Ground-state bootstrap of a loop of three Josephson junctions

Superconducting islands 1 and 2 and the ground, 0, are joined by the junctions 1–0 (area 0.75), 1–2 (flux phase π) and 2–0 (area 2). A junction of the default area, 1, has capacitance C and Josephson energy 2, in units of e²/2C. H = 4nᵀc⁻¹n + V, where c is the capacitance matrix in units of C, nⱼ = −i ∂/∂φⱼ counts Cooper pairs, with no cut-off, and
  V = −1.5 cos φ₁ − 4 cos φ₂ + 2 cos(φ₁ − φ₂).
Bound the ground energy E₀ on both sides.

Bounds, including derived ones, are rounded outwards (lower ones down, upper ones up). Gaps and growth factors come from the printed numbers.

Here c = [1.75, −1; −1, 3], so the charging energy is (48n₁² + 32n₁n₂ + 28n₂²)/17. The ground state is invariant under (φ₁, φ₂) → (−φ₁, −φ₂). For an angle θ, write i[H, θ] = 2κm with [θ, m] = i, and V′ = i[m, V]. The stationarity of m sin tθ is the recursion 2κt⟨m cos tθ m⟩ = ⟨V′ sin tθ⟩ − ½κt³⟨cos tθ⟩. For instance, at t = 1:
  θ = φ₁: κ = 48/17, m = (3n₁ + n₂)/3, V′ = (9 sin φ₁ + 8 sin φ₂ − 8 sin(φ₁ − φ₂))/6
    ⟨m cos θ m⟩ = (153 − 288⟨cos φ₁⟩ − 136⟨cos φ₂⟩ − 153⟨cos 2φ₁⟩ − 136⟨cos(φ₁ + φ₂)⟩ + 136⟨cos(φ₁ − φ₂)⟩ + 136⟨cos(2φ₁ − φ₂)⟩)/1152
  θ = φ₁ − φ₂: κ = 44/17, m = (8n₁ − 3n₂)/11, V′ = (12 sin φ₁ − 12 sin φ₂ − 22 sin(φ₁ − φ₂))/11
    ⟨m cos θ m⟩ = (−187 + 102⟨cos φ₁⟩ + 102⟨cos φ₂⟩ − 242⟨cos(φ₁ − φ₂)⟩ − 102⟨cos(2φ₁ − φ₂)⟩ − 102⟨cos(φ₁ − 2φ₂)⟩ + 187⟨cos(2φ₁ − 2φ₂)⟩)/968
  θ = φ₂: κ = 28/17, m = (4n₁ + 7n₂)/7, V′ = (6 sin φ₁ + 28 sin φ₂ + 6 sin(φ₁ − φ₂))/7
    ⟨m cos θ m⟩ = (238 − 51⟨cos φ₁⟩ − 98⟨cos φ₂⟩ − 51⟨cos(φ₁ + φ₂)⟩ + 51⟨cos(φ₁ − φ₂)⟩ − 238⟨cos 2φ₂⟩ + 51⟨cos(φ₁ − 2φ₂)⟩)/392

For a real periodic F, H is the local energy ε = (H exp F)/exp F plus a positive form in the operators ∂ⱼ − ∂ⱼF. Take
  F = 0.22 cos φ₁ + 0.93 cos φ₂ − 0.39 cos(φ₁ − φ₂)
  ∂₁F = −0.22 sin φ₁ + 0.39 sin(φ₁ − φ₂)
  ∂₂F = −0.93 sin φ₂ − 0.39 sin(φ₁ − φ₂)
  ε = (−83082 − 52938 cos φ₁ − 196072 cos φ₂ + 5808 cos 2φ₁ + 16368 cos(φ₁ + φ₂) + 67832 cos(φ₁ − φ₂) + 60543 cos 2φ₂ − 13728 cos(2φ₁ − φ₂) − 21762 cos(φ₁ − 2φ₂) + 16731 cos(2φ₁ − 2φ₂))/85000
A sum of squares proves ε ≥ −2.77, so E₀ ≥ −2.77. With more harmonics,
  F = 0.22 cos φ₁ + 1.18 cos φ₂ − 0.44 cos(φ₁ − φ₂) − 0.06 cos 2φ₂ + 0.01 cos(φ₁ − 2φ₂) − 0.01 cos(2φ₁ − 2φ₂)
  ε = (−31412 − 10813 cos φ₁ − 34564 cos φ₂ + 1416 cos 2φ₁ + 4400 cos(φ₁ + φ₂) + 12034 cos(φ₁ − φ₂) + 15923 cos 2φ₂ − 3518 cos(2φ₁ − φ₂) − 528 cos(φ₁ + 2φ₂) − 5884 cos(φ₁ − 2φ₂) − 4956 cos 3φ₂ + 3168 cos(2φ₁ − 2φ₂) + 1382 cos(φ₁ − 3φ₂) + 252 cos 4φ₂ − 176 cos(3φ₁ − 2φ₂) − 662 cos(2φ₁ − 3φ₂) − 60 cos(φ₁ − 4φ₂) + 484 cos(3φ₁ − 3φ₂) + 42 cos(2φ₁ − 4φ₂) − 14 cos(3φ₁ − 4φ₂) + 11 cos(4φ₁ − 4φ₂))/21250
Now ε ≥ −2.6, so E₀ ≥ −2.6.

At level L, an operator O combines products of up to L of V's exponentials, and of up to L − 1 with one nⱼ. Every state has ⟨O†O⟩ ≥ 0, and the ground state is stationary and has ⟨O†[H, O]⟩ ≥ 0 too. The least and greatest ⟨H⟩ that they allow bound E₀, by exactly checked semidefinite duals. The gap is from the lower bound to the best trial energy, relative to the zero-point energy, E₀ − min V ≈ 2.06.

L | operators | lower, from ⟨O†O⟩ alone | lower | upper | gap | seconds
1 | 9 | −2.80 | −2.67 | none | 0.091 | 0.06
2 | 33 | −2.504 | −2.4860 | −1.61 | 0.0016 | 0.4
3 | 75 | −2.4868 | −2.482757 | −2.05 | 7.3×10⁻⁶ | 4

Trial states give E₀ ≤ −2.29 (a product state) and E₀ ≤ −2.482742 (all |nⱼ| ≤ 15). The bootstrap's upper bound can't pass about −2.13, the ground energy with n shifted by (0.5, 0), whose commutators are the same. With constraints left out at level 2:

restriction | lower | distance from the best trial energy grows by
no exponential multiplies an nⱼ | −2.527 | ×14
only multiples of one term's angle | −2.4880 | ×1.6
no product of two exponentials | −2.512 | ×9.0
no new operator uses φ₁ − φ₂ | −2.497 | ×4.4
no new operator uses φ₂ | −2.531 | ×15

The constraints bound other means too. The last two columns are uncertified.

mean of | certified at level 2, with ⟨H⟩ ≤ the trial energy | an optimum of ⟨O†O⟩ ≥ 0 at level 1 | product state
cos φ₁ | [−0.123, −0.095] | −0.096 | −0.015
cos(φ₁ − φ₂) | [−0.282, −0.249] | −0.36 | −0.011
cos φ₂ | [0.735, 0.749] | 0.73 | 0.77
n₁² | [0.0431, 0.0525] | 0.059 | 0.00011
n₁n₂ | [−0.064, −0.052] | −0.070 | 0 within 10⁻⁴
n₂² | [0.491, 0.516] | 0.40 | 0.48

The mean of −1.5 cos φ₁ is provably positive, so that term is frustrated. O = 0.7 sin φ₁ − sin φ₂ + sin(φ₁ − φ₂) has zero mean, ⟨O[H, O]⟩ ≤ 3.992 and ⟨O²⟩ ≥ 1.927, so E₁ − E₀ ≤ 2.072 (diagonalization gives 1.897). With a flux phase of 0 on junction 1–2 instead, level 2 and a trial state put E₀ in [−3.8294, −3.8234], lower by at least 1.34. With a flux phase of π/2 on junction 1–2 instead, level 2 and a trial state put E₀ in [−3.2978, −3.2932], lower by at least 0.810. The harmonic approximation min V + ½Σω, with min V ≈ −4.542 and ω ≈ 1.31, 3.78, gives −1.997, which is provably too high.